LiH³⁺ at a bond length of 0.3: a lower bound from the local energy of a combination of Slater functions

An electron moves around these fixed nuclei, with positions (x, y, z) in bohr:
  1: charge 3 at (0, 0, −0.011)
  2: charge 1 at (0, 0, 0.289)
E is the ground-state energy. In atomic units, without the constant repulsion between the nuclei, H = −∇²/2 + V, where V is the sum over the nuclei of −(charge)/(distance from the nucleus). Write Δ for ∇².
A variational calculation with many Gaussians gives E ≈ −7.011 (computed). The task is to prove a lower bound without a basis set.

Terms that are alike share a coefficient, and are written as sums:
  Σ is over all the nuclei
  Σ_A is over nucleus 1
  Σ_B is over nucleus 2
  Σ_K is over the pair (1, 2), 0.30 apart
Inside a sum, a is the electron's distance from the first nucleus and b from the second. So |∇a| = 1 and Δa = 2/a, and c = ∇a·∇b is the cosine of the angle between the directions to the two nuclei. Also r² = x² + y² + z².

For a positive function P, which may have cusps but no kink across a surface, the local energy of φ = P is
  W = Hφ/φ = V − ΔP/(2P).
For any state ψ, integration by parts gives ⟨ψ|H − W|ψ⟩ = ∫|∇ψ − ψ∇φ/φ|²/2 ≥ 0, so E ≥ inf W (Barta's inequality). If P is a linear combination of fixed functions, W ≥ a given bound is one linear constraint on the coefficients for each point, so the best bound comes from linear programs, and needs no integrals. Only a few constraints are active. Adding a multiple of f to P changes W at the rate ((V − W)f − Δf/2)/P. The sum of these rates, weighted by the active constraints' Lagrange multipliers, is the rate at which the best bound starts to change, so it gives the coefficient's sign. The exception is an f that outgrows P far away, as a negative coefficient would then make P negative. Limits are for ε → 0⁺. Where W diverges, the constraint is that its leading coefficient is not negative, and the rates are those of that coefficient. The rates use the printed coefficients. Multipliers and optimized values are only computed. The multipliers add up to 1, apart from those where W diverges, and negligible ones are left out. “Proved” means that P > 0 and W ≥ the bound were verified for all configurations by interval arithmetic on boxes, with 1/r as a coordinate far away, and with each pole bounded through its coefficient. Proved bounds are rounded down, and the gaps and their percentages come from the bounds and E as printed.

Far away, W tends to −k²/2 if P falls off as exp(−kr), so the bound can only approach E if k ≤ √(−2E) ≈ 3.74. Start with equal orbitals on all the nuclei, P = Σ(exp(−3.3a)). At a nucleus, W has a pole with coefficient 3.3/P minus the charge. For one nucleus of each kind:
  nucleus 1: P ≈ 1.372, coefficient −0.595
  nucleus 2: P ≈ 1.372, coefficient 1.405
A negative pole leaves W unbounded below, so this gives no bound.

Each new term comes from a scan of simple ones, with exponents and constants sized from the variational calculation. Every candidate in turn is added, with all the coefficients roughly optimized, and is set aside if that fails or makes them very large. One of the rest is picked by how close its bound comes to the computed E, with a penalty for a long formula. The other candidates shown are sampled afterwards, favouring those that gain, but leaving out any that beat it or nearly tie. Pairs of the candidates shown are tried too, though some may be skipped. A pair is kept only if it looks clearly better than those tried that include the term picked and have no tiny coefficient. The search also tries dropping a term that it added earlier. These tries are reported only when they are adopted.

Round 1. About 60 candidates are tried for a term βf, including these:
  f = Σ_B(exp(−6a)), Δf = Σ_B((36 − 12/a) exp(−6a)).
  f = Σ_B(a² exp(−3.3a)), Δf = Σ_B((6 − 19.8a + 10.89a²) exp(−3.3a)). It outgrows P far away, so β ≥ 0.
  f = Σ_K(b² exp(−3.3a)), Δf = Σ_K((6 − 6.6b²/a + 10.89b² − 13.2bc) exp(−3.3a)). It outgrows P far away, so β ≥ 0.
  f = Σ_A(a exp(−6a)), Δf = Σ_A((2/a − 24 + 36a) exp(−6a)).
  f = Σ_K(exp(−3.3a)/(1 + b)), Δf = Σ_K((−6.6/(a(1 + b)) + 10.89/(1 + b) − 2/(b(1 + b)²) + 6.6c/(1 + b)² + 2/(1 + b)³) exp(−3.3a)).
With all the coefficients optimized again:
  f | best β | bound
  Σ_B(exp(−6a)) | no bound
  Σ_B(a² exp(−3.3a)) | no bound
  Σ_K(b² exp(−3.3a)) | 30 | −56.5
  Σ_A(a exp(−6a)) | −2.7 | −12.1
  Σ_K(exp(−3.3a)/(1 + b)) | 9.2 | −7.5
Keep Σ_K(exp(−3.3a)/(1 + b)), so that P = Σ(exp(−3.3a)) + β Σ_K(exp(−3.3a)/(1 + b)).
With β = 9, E ≥ −7.55 is proved, which leaves a gap of 0.54 to the computed E.
At the optimum, the active constraints are:
  (1) (0, 0, −0.28), 0.27 from nucleus 1: multiplier 0.75
  (2) (0.43, 0, 0.19), 0.44 from nucleus 2: multiplier 0.25

Round 2. About 60 candidates are tried for a term γf, including these:
  f = Σ_A(a² exp(−3.3a)), Δf = Σ_A((6 − 19.8a + 10.89a²) exp(−3.3a)). It outgrows P far away, so γ ≥ 0.
  f = Σ_K(exp(−3.3a)/(0.3 + b)), Δf = Σ_K((−6.6/(a(0.3 + b)) + 10.89/(0.3 + b) − 2/(b(0.3 + b)²) + 6.6c/(0.3 + b)² + 2/(0.3 + b)³) exp(−3.3a)).
  f = z² exp(−3.3√(0.2 + r²))/(0.2 + r²), Δf = (2/(0.2 + r²) − 23.1z²/((0.2 + r²)√(0.2 + r²)) − 14z²/(0.2 + r²)² + 10.89r²z²/(0.2 + r²)² + 16.5r²z²/((0.2 + r²)²√(0.2 + r²)) + 8r²z²/(0.2 + r²)³) exp(−3.3√(0.2 + r²)).
  f = Σ_K(exp(−3.3b)/(0.3 + a)), Δf = Σ_K((−6.6/(b(0.3 + a)) + 10.89/(0.3 + a) − 2/(a(0.3 + a)²) + 6.6c/(0.3 + a)² + 2/(0.3 + a)³) exp(−3.3b)).
  f = Σ_K(exp(−1.65a − 1.65b)/(a + b)), Δf = Σ_K((−3.3/(a(a + b)) − 3.3/(b(a + b)) + 5.445(1 + c)/(a + b) − 2/(a(a + b)²) − 2/(b(a + b)²) + 6.6(1 + c)/(a + b)² + 4(1 + c)/(a + b)³) exp(−1.65a − 1.65b)).
  f = Σ_K(exp(−2.64a − 0.66b)), Δf = Σ_K((−5.28/a − 1.32/b + 0.4356(17 + 8c)) exp(−2.64a − 0.66b)).
  f = exp(−3.3√(0.2 + r²)), Δf = (10.89r²/(0.2 + r²) + 3.3r²/((0.2 + r²)√(0.2 + r²)) − 9.9/√(0.2 + r²)) exp(−3.3√(0.2 + r²)).
With all the coefficients optimized again:
  f | rates at (1), (2) | weighted sum | best γ | bound
  Σ_A(a² exp(−3.3a)) | −0.16, 0.028 | −0.11 | no gain (meaning under about 1% of what is left to gain)
  Σ_K(exp(−3.3a)/(0.3 + b)) | −0.27, −0.29 | −0.28 | −0.67 | −7.32
  z² exp(−3.3√(0.2 + r²))/(0.2 + r²) | 0.32, −0.051 | 0.23 | 0.061 | −7.54
  Σ_K(exp(−3.3b)/(0.3 + a)) | −0.68, −0.23 | −0.57 | −0.37 | −7.29
  Σ_K(exp(−1.65a − 1.65b)/(a + b)) | −0.90, −0.64 | −0.84 | −0.16 | −7.38
  Σ_K(exp(−2.64a − 0.66b)) | 0.019, 0.11 | 0.042 | 1.5 | −7.52
  exp(−3.3√(0.2 + r²)) | 0.096, 0.16 | 0.11 | 0.76 | −7.51
Keep Σ_K(exp(−3.3b)/(0.3 + a)), so that P = Σ(exp(−3.3a)) + β Σ_K(exp(−3.3a)/(1 + b)) + γ Σ_K(exp(−3.3b)/(0.3 + a)).
With γ = −0.37 and β = 4.4, E ≥ −7.3 is proved, which leaves a gap of 0.29.
At the optimum, the active constraint is:
  (1) (0.27, 0, 0.18), 0.29 from nucleus 2: multiplier 1

Round 3. So far k = 3.3. Try other values in P = Σ(exp(−ka)) + β Σ_K(exp(−ka)/(1 + b)) + γ Σ_K(exp(−kb)/(0.3 + a)), optimizing the coefficients for each:
  k = 2.6: set aside (meaning that the optimization failed, or made a coefficient far larger)
  k = 2.9: set aside
  k = 3.2: −7.301
  k = 3.3: −7.293
  k = 3.5: −7.418
  k = 3.7: −7.687
So k stays at 3.3.

Round 4. About 60 candidates are tried for a term δf, including these:
  f = z² exp(−6√(0.5 + r²)), Δf = (2 + 36r²z²/(0.5 + r²) + 6r²z²/((0.5 + r²)√(0.5 + r²)) − 42z²/√(0.5 + r²)) exp(−6√(0.5 + r²)).
  f = Σ_K(a exp(−3.3b)), Δf = Σ_K((2/a − 6.6a/b + 10.89a − 6.6c) exp(−3.3b)). It outgrows P far away, so δ ≥ 0.
  f = Σ_K(exp(−3.3a)/(0.3 + b)).
  f = exp(−3.3√(0.2 + r²)).
  f = Σ_K(exp(−3.3b)/(1 + a)), Δf = Σ_K((−6.6/(b(1 + a)) + 10.89/(1 + a) − 2/(a(1 + a)²) + 6.6c/(1 + a)² + 2/(1 + a)³) exp(−3.3b)).
  f = Σ_K((b − a) exp(−3.3b)), Δf = Σ_K((−2/a + 2/b − 6.6(b − a)/b + 6.6(c − 1) + 10.89(b − a)) exp(−3.3b)).
  f = Σ_A(a² exp(−3.3a)). It outgrows P far away, so δ ≥ 0.
With all the coefficients optimized again:
  f | rate at (1) | best δ | bound
  z² exp(−6√(0.5 + r²)) | −0.0024 | −8.5 | −7.271
  Σ_K(a exp(−3.3b)) | −0.24 | no gain
  Σ_K(exp(−3.3a)/(0.3 + b)) | −0.26 | −0.27 | −7.250
  exp(−3.3√(0.2 + r²)) | 0.083 | 0.42 | −7.274
  Σ_K(exp(−3.3b)/(1 + a)) | 0.18 | 0.37 | −7.263
  Σ_K((b − a) exp(−3.3b)) | 0.25 | 0.42 | −7.201
  Σ_A(a² exp(−3.3a)) | −0.18 | no gain
Keep Σ_K((b − a) exp(−3.3b)), so that P = Σ(exp(−3.3a)) + β Σ_K(exp(−3.3a)/(1 + b)) + γ Σ_K(exp(−3.3b)/(0.3 + a)) + δ Σ_K((b − a) exp(−3.3b)).
With δ = 0.42, γ = −0.304 and β = 4.03, E ≥ −7.203 is proved, which leaves a gap of 0.19.
At the optimum, the active constraints are:
  (1) (0.32, 0, 0.2), 0.33 from nucleus 2: multiplier 0.86
  (2) (0, 0, −0.26), 0.25 from nucleus 1: multiplier 0.11
  (3) (0, 0, 0.4), 0.11 from nucleus 2: multiplier 0.03
  (4) (ε, 0, −0.011), on nucleus 1: the coefficient of 1/ε in W, multiplier 1.3

Round 5. About 55 candidates are tried for a term ηf, including these:
  f = exp(−3.3√(0.5 + r²)), Δf = (10.89r²/(0.5 + r²) + 3.3r²/((0.5 + r²)√(0.5 + r²)) − 9.9/√(0.5 + r²)) exp(−3.3√(0.5 + r²)).
  f = z exp(−3.3√(0.5 + r²))/(0.5 + r²), Δf = (−16.5z/((0.5 + r²)√(0.5 + r²)) − 10z/(0.5 + r²)² + 10.89r²z/(0.5 + r²)² + 16.5r²z/((0.5 + r²)²√(0.5 + r²)) + 8r²z/(0.5 + r²)³) exp(−3.3√(0.5 + r²)).
  f = Σ_K((a − b) exp(−3.3a)), Δf = Σ_K((2/a − 6.6(a − b)/a − 2/b + 6.6(c − 1) + 10.89(a − b)) exp(−3.3a)).
  f = z exp(−6√(0.5 + r²)), Δf = (36r²z/(0.5 + r²) + 6r²z/((0.5 + r²)√(0.5 + r²)) − 30z/√(0.5 + r²)) exp(−6√(0.5 + r²)).
  f = Σ_B(a² exp(−6a)), Δf = Σ_B((6 − 36a + 36a²) exp(−6a)).
  f = Σ_A(a exp(−10a)), Δf = Σ_A((2/a − 40 + 100a) exp(−10a)).
  f = Σ_K((b² − a²) exp(−10b)), Δf = Σ_K((20a²/b − 60b − 100a² + 40ac + 100b²) exp(−10b)).
With all the coefficients optimized again:
  f | rates at (1), (2), (3), (4) | weighted sum | best η | bound
  exp(−3.3√(0.5 + r²)) | 0.047, −0.050, −0.22, −0.070 | −0.063 | −0.50 | −7.186
  z exp(−3.3√(0.5 + r²))/(0.5 + r²) | 0.16, −0.23, 0.093, 0.0015 | 0.12 | 0.095 | −7.195
  Σ_K((a − b) exp(−3.3a)) | 0.32, −0.67, 0.79, −0.26 | −0.11 | −0.053 | −7.198
  z exp(−6√(0.5 + r²)) | 0.013, −0.018, 0.0083, 0.00011 | 0.0096 | 1.2 | −7.195
  Σ_B(a² exp(−6a)) | 0.061, −0.012, −0.46, −0.011 | 0.023 | 0.27 | −7.197
  Σ_A(a exp(−10a)) | −0.052, 0.093, −0.073, −0.24 | −0.35 | −0.13 | −7.171
  Σ_K((b² − a²) exp(−10b)) | 0.068, −0.0079, −2.4, −0.0032 | −0.019 | no gain
Keep Σ_A(a exp(−10a)), so that P = Σ(exp(−3.3a)) + β Σ_K(exp(−3.3a)/(1 + b)) + γ Σ_K(exp(−3.3b)/(0.3 + a)) + δ Σ_K((b − a) exp(−3.3b)) + η Σ_A(a exp(−10a)).
With η = −0.13, δ = 0.4, γ = −0.325 and β = 3.5, E ≥ −7.172 is proved, which leaves a gap of 0.16.
At the optimum, the active constraints are:
  (1) (0.23, 0, 0.23), 0.24 from nucleus 2: multiplier 0.577
  (2) (0, 0, −0.21), 0.20 from nucleus 1: multiplier 0.42
  (3) (0, 0, 0.32), 0.031 from nucleus 2: multiplier 0.003
  (4) (ε, 0, −0.011), on nucleus 1: the coefficient of 1/ε in W, multiplier 0.27

Round 6. About 50 candidates are tried for a term ζf, including these:
  f = Σ_B(exp(−3.3a)/(1 + a)), Δf = Σ_B((−6.6/(a(1 + a)) + 10.89/(1 + a) − 2/(a(1 + a)²) + 6.6/(1 + a)² + 2/(1 + a)³) exp(−3.3a)).
  f = Σ_A(a exp(−6a)).
  f = Σ_B(exp(−3.3a)/(0.3 + a)), Δf = Σ_B((−6.6/(a(0.3 + a)) + 10.89/(0.3 + a) − 2/(a(0.3 + a)²) + 6.6/(0.3 + a)² + 2/(0.3 + a)³) exp(−3.3a)).
  f = Σ_K((a + b)² exp(−1.65a − 1.65b)), Δf = Σ_K((4(a + b)/a − 3.3(a + b)²/a + 4(a + b)/b − 3.3(a + b)²/b + 4(1 + c) − 13.2(1 + c)(a + b) + 5.445(1 + c)(a + b)²) exp(−1.65a − 1.65b)). It outgrows P far away, so ζ ≥ 0.
With all the coefficients optimized again:
  f | rates at (1), (2), (3), (4) | weighted sum | best ζ | bound
  Σ_B(exp(−3.3a)/(1 + a)) | 0.62, −0.71, 46, −0.23 | 0.14 | 0.53 | −7.126
  Σ_A(a exp(−6a)) | 0.091, 0.24, −0.63, −0.27 | 0.079 | 0.15 | −7.165
  Σ_B(exp(−3.3a)/(0.3 + a)) | 0.37, −1.6, 220, −0.50 | 0.066 | no gain
  Σ_K((a + b)² exp(−1.65a − 1.65b)) | −1.3, −1.1, −6.8, −0.12 | −1.3 | no gain
Keep Σ_B(exp(−3.3a)/(1 + a)), so that P = Σ(exp(−3.3a)) + β Σ_K(exp(−3.3a)/(1 + b)) + γ Σ_K(exp(−3.3b)/(0.3 + a)) + δ Σ_K((b − a) exp(−3.3b)) + η Σ_A(a exp(−10a)) + ζ Σ_B(exp(−3.3a)/(1 + a)).
With ζ = 0.5, η = −0.4, δ = 0.7, γ = −0.567 and β = 4.72, E ≥ −7.127 is proved, which leaves a gap of 0.12.
At the optimum, the active constraints are:
  (1) (0.27, 0, 0.28), 0.27 from nucleus 2: multiplier 0.64
  (2) (0, 0, −0.22), 0.21 from nucleus 1: multiplier 0.31
  (3) (0, 0, 0.05), 0.061 from nucleus 1: multiplier 0.05

Round 7. About 50 candidates are tried for a term κf, including these:
  f = Σ_K((a² − b²) exp(−6a)), Δf = Σ_K((−36a + 12b²/a + 36a² − 36b² + 24bc) exp(−6a)).
  f = Σ_K(exp(−1.65a − 1.65b)/(a + b)).
  f = Σ_B(a² exp(−3.3a)). It outgrows P far away, so κ ≥ 0.
  f = Σ_K(exp(−3.3a)/(0.3 + b)).
  f = exp(−3.3√(0.5 + r²)).
  f = Σ_K((a + b) exp(−1.65a − 1.65b)), Δf = Σ_K((2/a − 3.3(a + b)/a + 2/b − 3.3(a + b)/b − 6.6(1 + c) + 5.445(1 + c)(a + b)) exp(−1.65a − 1.65b)). It outgrows P far away, so κ ≥ 0.
  f = Σ_A(exp(−3.3a)/(0.3 + a)), Δf = Σ_A((−6.6/(a(0.3 + a)) + 10.89/(0.3 + a) − 2/(a(0.3 + a)²) + 6.6/(0.3 + a)² + 2/(0.3 + a)³) exp(−3.3a)).
With all the coefficients optimized again:
  f | rates at (1), (2), (3) | weighted sum | best κ | bound
  Σ_K((a² − b²) exp(−6a)) | 0.13, −0.52, 0.32 | −0.062 | −0.17 | −7.116
  Σ_K(exp(−1.65a − 1.65b)/(a + b)) | −1.59, −2.20, 29.3 | −0.23 | no gain
  Σ_B(a² exp(−3.3a)) | −0.29, −0.15, −0.42 | −0.25 | no gain
  Σ_K(exp(−3.3a)/(0.3 + b)) | −0.53, −0.59, 5.0 | −0.27 | −0.061 | −7.118
  exp(−3.3√(0.5 + r²)) | 0.012, −0.13, −0.97 | −0.081 | −0.38 | −7.100
  Σ_K((a + b) exp(−1.65a − 1.65b)) | 0.074, −0.38, −3.8 | −0.26 | no gain
  Σ_A(exp(−3.3a)/(0.3 + a)) | −1.17, 0.0964, 18.0 | 0.18 | 0.016 | −7.124
Keep exp(−3.3√(0.5 + r²)), so that P = Σ(exp(−3.3a)) + β Σ_K(exp(−3.3a)/(1 + b)) + γ Σ_K(exp(−3.3b)/(0.3 + a)) + δ Σ_K((b − a) exp(−3.3b)) + η Σ_A(a exp(−10a)) + ζ Σ_B(exp(−3.3a)/(1 + a)) + κ exp(−3.3√(0.5 + r²)).
With κ = −0.4, ζ = 0.4, η = −0.3, δ = 0.72, γ = −0.513 and β = 4.07, E ≥ −7.102 is proved, which leaves a gap of 0.091.

In all, P = Σ(exp(−3.3a)) + 4.07 Σ_K(exp(−3.3a)/(1 + b)) − 0.513 Σ_K(exp(−3.3b)/(0.3 + a)) + 0.72 Σ_K((b − a) exp(−3.3b)) − 0.3 Σ_A(a exp(−10a)) + 0.4 Σ_B(exp(−3.3a)/(1 + a)) − 0.4 exp(−3.3√(0.5 + r²))
gives E ≥ −7.102. The gap is 1.3% of the binding energy, −E.